Certified correlations of the spin-½ Heisenberg para-phenylene chain

Each cell n ∈ ℤ has spins aₙ, bₙ, cₙ, dₙ, fₙ and gₙ of length ½ (ħ = 1), and

H = Σₙ [aₙ·bₙ + aₙ·cₙ + bₙ·dₙ + cₙ·fₙ + dₙ·gₙ + fₙ·gₙ + gₙ·aₙ₊₁].

Bound the mean of O = bₙ·dₙ, averaged over n, in every ground state, and then other correlations.

Bounds, including those on probabilities, are rounded outwards (lower ones down, upper ones up). Widths and probabilities come from the printed bounds.

The spectrum of O runs from −0.75 to 0.25. A matrix-product state of bond dimension χ = 48 has energy at most U = −2.9079 per cell. A ground state of H is a trial state for H + tΣₙO, so if that operator's energy is at least L(t), then t⟨O⟩ ≥ L(t) − U.

For t = 2, that operator is the sum of the translates of

K = a₁·b₁ + a₁·c₁ + 3 b₁·d₁ + c₁·f₁ + d₁·g₁ + f₁·g₁ + g₁·a₂.

The sectors of K begin at −4.3213 for total spin ½, −3.211 for 3/2, −1.365 for 5/2 and 2.25 for 7/2. So ⟨O⟩ ≥ (−4.322 + 2.9079)/2 ≥ −0.708.

For t = −1, take

K = a₂·b₂ + a₂·c₂ + c₂·f₂ + d₂·g₂ + f₂·g₂ + 0.5 g₁·a₂ + 0.5 g₂·a₃.

The lowest sectors of K begin at −2.6292 for total spin 0, −2.600 for 1 and −2.108 for 2. So ⟨O⟩ ≤ (−2.630 + 2.9079)/(−1) ≤ −0.277.

Averaged over translations, any state's density matrix on the consecutive sites a₁, b₁, c₁, d₁, f₁, g₁, a₂, b₂, c₂, d₂, f₂ (written a₁…f₂) has equal marginals on its first and last five spins. Minimizing the energy over all such matrices, at round values of t picked with hindsight from the optimization below, gives:

t | L(t) | ⟨O⟩
−1 | −2.599 | ≤ −0.308
−0.5 | −2.722 | ≤ −0.371
−0.2 | −2.8433 | ≤ −0.323
0.2 | −3.0472 | ≥ −0.697
0.5 | −3.222 | ≥ −0.629
1 | −3.539 | ≥ −0.632

With t optimized for each side, and shown rounded, the interval closes as follows. Each row rests on separate certificates, which are not printed. Widths are fractions of the operator's spectral range.

best cluster tried of each length, by L(0) | L(0) | best t (lower, upper) | ⟨O⟩ | width | time
a₁…a₂ | −3.045 | 2.1, −0.817 | −0.707 to −0.183 | 52% | 0.4 s
g₁…a₃ | −2.996 | 1.43, −0.725 | −0.683 to −0.292 | 39% | 0.1 s
f₁…a₃ | −2.969 | 0.996, −0.61 | −0.648 to −0.315 | 33% | 0.2 s
d₁…a₃ | −2.941 | 0.66, −0.4404 | −0.627 to −0.371 | 26% | 0.6 s
a₁…f₂ | −2.941 | 0.65, −0.438 | −0.626 to −0.373 | 25% | 3 s

Without any U, a₁…f₂ allows −0.75 to 0.25; with U = −1.74999 (χ = 1), −0.75 to 0.25; with U = −2.45 (χ = 2), −0.75 to 0.078; with U = −2.844 (χ = 4), −0.688 to −0.263.

The same method bounds other means. The last two columns, from the density matrix that gives L(0) and from the trial state, are uncertified.

operator | spectral range | proved on a₁…f₂ | width | at L(0) | trial state
aₙ·bₙ | 1 | −0.532 to −0.265 | 27% | −0.405 | −0.427
bₙ·dₙ | 1 | −0.626 to −0.373 | 25% | −0.512 | −0.483
gₙ·aₙ₊₁ | 1 | −0.442 to −0.149 | 29% | −0.298 | −0.231
bₙ·cₙ | 1 | 0.115 to 0.233 | 12% | 0.187 | 0.199
cₙ·dₙ | 1 | −0.321 to −0.092 | 23% | −0.205 | −0.218
fₙ·aₙ₊₁ | 1 | 0.053 to 0.211 | 16% | 0.147 | 0.121
aₙ·dₙ | 1 | 0.149 to 0.239 | 9.0% | 0.205 | 0.201
fₙ·bₙ₊₁ | 1 | −0.246 to −0.0004 | 25% | −0.121 | −0.098
cₙ·aₙ₊₁ | 1 | −0.262 to −0.016 | 25% | −0.137 | −0.084

These averages over n have consequences. The spins aₙ and bₙ are entangled for at least some n, as −0.265 < −0.25, the limit for separable states, and form a singlet with mean probability 51.5 to 78.2%. The spins bₙ and dₙ are entangled for at least some n, as −0.373 < −0.25, and form a singlet with mean probability 62.3 to 87.6%.